Handy–Bessis bounds for the well 2x⁶ − 0.25x⁵ + 3x⁴ − 2x² + x

A particle on the whole line has H = p² + V, with V = 2x⁶ − 0.25x⁵ + 3x⁴ − 2x² + x and ħ = 2m = 1. Bound the lowest level, E₀.

Bounds, including derived ones, are rounded outwards (lower ones down, upper ones up). Widths come from the printed numbers.

The lowest state has no node, so μₜ = ∫xᵗψ dx are the moments of a positive measure. For a test function h, (H − E)h = R with
  R = −h″ + (2x⁶ − 0.25x⁵ + 3x⁴ − 2x² + x − E)h.
At E = E₀, ∫Rψ dx = 0. Taking h = xᵗ gives
  2μₜ₊₆ − 0.25μₜ₊₅ + 3μₜ₊₄ − 2μₜ₊₂ + μₜ₊₁ − Eμₜ − t(t − 1)μₜ₋₂ = 0
With μ₀ = 1, in terms of E, μ₁, μ₂, μ₃, μ₄ and μ₅,
  μ₆ = 0.5E − 0.5μ₁ + μ₂ − 1.5μ₄ + 0.125μ₅
  μ₇ = (4E − 4μ₁ + 32Eμ₁ − 24μ₂ + 64μ₃ − 12μ₄ − 95μ₅)/64
  μ₈ = (512 − 380E + 380μ₁ + 32Eμ₁ − 792μ₂ + 256Eμ₂ − 192μ₃ + 1652μ₄ − 191μ₅)/512
  μ₉ = (512 − 764E + 13052μ₁ − 3040Eμ₁ + 1512μ₂ + 256Eμ₂ − 6336μ₃ + 2048Eμ₃ + 756μ₄ + 13025μ₅)/4096

Their Hankel matrix must be positive. For instance,
  μ₄μ₆ − μ₅² = 0.5Eμ₄ − 0.5μ₁μ₄ + μ₂μ₄ − 1.5μ₄² + 0.125μ₄μ₅ − μ₅² ≥ 0
Where that fails, some h has R > 0, which the integral above forbids at E₀. At E = 0,
  h = x⁴ + x³ − 6x² − 3x + 12
  h″ = 12x² + 6x − 12
  R = 2x¹⁰ + 1.75x⁹ − 9.25x⁸ − 1.5x⁷ + 4.75x⁶ − 13x⁵ + 49x⁴ − 39x² + 6x + 12
R is positive, with minimum 1.8 at x ≈ −0.608. As h > 0 too, the local energy E + R/h exceeds E, and E₀ > 0 (Barta).
At E = 2,
  h = x⁶ − 10x⁴ + 35x² − 36.6
  h″ = 30x⁴ − 120x² + 70
  R = 2x¹² − 0.25x¹¹ − 17x¹⁰ + 2.5x⁹ + 38x⁸ − 7.75x⁷ + 49.8x⁶ − 0.85x⁵ − 189.8x⁴ + 35x³ + 123.2x² − 36.6x + 3.2
R is positive, with minimum 0.50 at x ≈ 0.149. Here h changes sign at x ≈ ±1.35. Kept only where h < 0, so that hR < 0, the test function is a trial state of energy below E, so E₀ < 2.
The table has the best bounds found as more moments are used, each with an exactly checked h. Diagonalization guides the search for E. The interval's width is relative to the first excitation energy, E₁ − E₀ ≈ 4.21.

moments up to | matrix size | E₀ | width | seconds
x⁶ | 4 | ≥ −0.9 | — | 0.01
x⁸ | 5 | ≥ −0.9 | — | 0.01
x¹⁰ | 6 | ≥ 0.5 | — | 0.02
x¹² | 7 | [0.93, 1.9] | 0.23 | 0.02
x¹⁴ | 8 | [0.93, 1.42] | 0.12 | 0.03
x¹⁶ | 9 | [1.245, 1.41] | 0.039 | 0.04
x²⁰ | 11 | [1.268, 1.298] | 0.0071 | 0.05
x²⁴ | 13 | [1.2903, 1.2935] | 7.6×10⁻⁴ | 0.08
x²⁸ | 15 | [1.29140, 1.29182] | 1.0×10⁻⁴ | 0.1
x³² | 17 | [1.29146, 1.291527] | 1.6×10⁻⁵ | 0.1
x⁴⁰ | 21 | [1.29151137, 1.2915123] | 2.2×10⁻⁷ | 0.3

Any positive factor may multiply both the measure and the test function, which changes the recursion. With moments up to x¹⁴, and factors scaled to the diagonalized state's size:

factor | E₀ | width
exp(−0.4x²) | [1.18, 1.37] | 0.045
exp(−x²) | [1.262, 1.43] | 0.040
exp(−3x²) | [1.263, 1.46] | 0.047
exp(−0.3x⁴) | [1.281, 1.314] | 0.0078
exp(−x⁴) | ≤ 1.35 | —
exp(−2x⁴) | ≤ 1.60 | —

With the factor exp(−0.3x⁴),
  R = −h″ + 2.4x³h′ + (0.56x⁶ − 0.25x⁵ + 3x⁴ + 1.6x² + x − E)h
  0.56μₜ₊₆ − 0.25μₜ₊₅ + 3μₜ₊₄ + 0.8(3t + 2)μₜ₊₂ + μₜ₊₁ − Eμₜ − t(t − 1)μₜ₋₂ = 0
At E = 1.28,
  h = x⁸ + 2.6x⁷ − 7x⁶ − 16x⁵ + 37x⁴ + 42.8x³ − 130x² − 47.6x + 202.3
  h′ = 8x⁷ + 18.2x⁶ − 42x⁵ − 80x⁴ + 148x³ + 128.4x² − 260x − 47.6
  h″ = 56x⁶ + 109.2x⁵ − 210x⁴ − 320x³ + 444x² + 256.8x − 260
  R = 0.56x¹⁴ + 1.206x¹³ − 1.57x¹² + 0.59x¹¹ + 24.52x¹⁰ + 15.558x⁹ − 83.18x⁸ − 93.684x⁷ + 86.548x⁶ + 131.545x⁵ − 19.66x⁴ − 55.184x³ − 1.52x² + 6.428x + 1.056
R is positive, with minimum 0.037 at x ≈ −0.250. Also h > 0, so E₀ > 1.28.
At E = 1.37,
  h = x⁶ + 1.7x⁵ − 6x⁴ − 6.3x³ + 21x² + 8x − 31.3
  h′ = 6x⁵ + 8.5x⁴ − 24x³ − 18.9x² + 42x + 8
  h″ = 30x⁴ + 34x³ − 72x² − 37.8x + 42
  R = 0.56x¹² + 0.702x¹¹ − 0.785x¹⁰ + 3.072x⁹ + 11.335x⁸ + 4.45x⁷ − 23.398x⁶ − 31.944x⁵ + 12.42x⁴ + 27.631x³ + 1.15x² − 4.46x + 0.881
R is positive, with minimum 0.26 at x ≈ 0.216. Here h changes sign at x ≈ −1.95 and 1.48, so E₀ < 1.37.

moments up to | E₀ with this factor | width | seconds
x⁶ | ≥ −0.2 | — | 0.01
x⁸ | [−0.2, 2.8] | 0.71 | 0.02
x¹⁰ | [1.11, 2.5] | 0.33 | 0.02
x¹² | [1.18, 1.35] | 0.040 | 0.03
x¹⁴ | [1.281, 1.314] | 0.0078 | 0.03
x¹⁶ | [1.286, 1.2937] | 0.0018 | 0.06
x²⁰ | [1.29111, 1.29166] | 1.3×10⁻⁴ | 0.06
x²⁴ | [1.291486, 1.291521] | 8.3×10⁻⁶ | 0.09
x²⁸ | [1.2915099, 1.2915122] | 5.5×10⁻⁷ | 0.1
x³² | [1.29151148, 1.29151163] | 3.6×10⁻⁸ | 0.2

Perturbation theory about the oscillator 4x², whose lowest state is exp(−x²), multiplies that state by 1 + h₁ + h₂ + …, with
  h₁ = (−210x + 225x² + 20x³ − 330x⁴ + 12x⁵ − 80x⁶)/960
Its partial sums, of the terms as rounded, compare with the best bounds on E₀ as follows.

order | energy term | sum | (sum − nearer bound)/(E₁ − E₀)
0 and 1 | 49/32 ≈ 1.531 | 1.531 | 0.057
2 | ≈ −0.981 | 0.550 | −0.18
3 | ≈ 6.907 | 7.457 | 1.5
4 | ≈ −89.301 | −81.844 | −20

Let E* be the lowest level for V = 2x⁶ − 0.25x⁵ + 1.5x⁴ − 2x² + x. With test functions exp(−0.3x⁴) h,
  R = −h″ + 2.4x³h′ + (0.56x⁶ − 0.25x⁵ + 1.5x⁴ + 1.6x² + x − E)h
  0.56μₜ₊₆ − 0.25μₜ₊₅ + 1.5μₜ₊₄ + 0.8(3t + 2)μₜ₊₂ + μₜ₊₁ − Eμₜ − t(t − 1)μₜ₋₂ = 0
  μ₆ = (100E − 100μ₁ − 160μ₂ − 150μ₄ + 25μ₅)/56
  μ₇ = (2500E − 2500μ₁ + 5600Eμ₁ − 9600μ₂ − 22400μ₃ − 3750μ₄ − 7775μ₅)/3136
At E = 0.8,
  h = x⁴ + x³ − 5x² − 2x + 11
  h′ = 4x³ + 3x² − 10x − 2
  h″ = 12x² + 6x − 10
  R = 0.56x¹⁰ + 0.31x⁹ − 1.55x⁸ + 1.63x⁷ + 10.36x⁶ + 4.05x⁵ − 15.3x⁴ − 13.8x³ + 7.6x² + 6.6x + 1.2
R is positive, with minimum 0.15 at x ≈ −0.300. Also h > 0, so E* > 0.8.
At E = 1.12,
  h = x⁶ + 2x⁵ − 6x⁴ − 8.6x³ + 24x² + 13x − 45
  h′ = 6x⁵ + 10x⁴ − 24x³ − 25.8x² + 48x + 13
  h″ = 30x⁴ + 40x³ − 72x² − 51.6x + 48
  R = 0.56x¹² + 0.87x¹¹ − 2.36x¹⁰ − 0.316x⁹ + 22.59x⁸ + 16.58x⁷ − 58.77x⁶ − 53.17x⁵ + 54.22x⁴ + 45.632x³ − 13.88x² − 7.96x + 2.4
R is positive, with minimum 0.26 at x ≈ 0.313. Here h changes sign at x ≈ −2.08 and 1.59, so E* < 1.12.
Moments up to x³² put E* in [1.04614472, 1.04614519], and E* − E₀ in [−0.24536691, −0.24536629].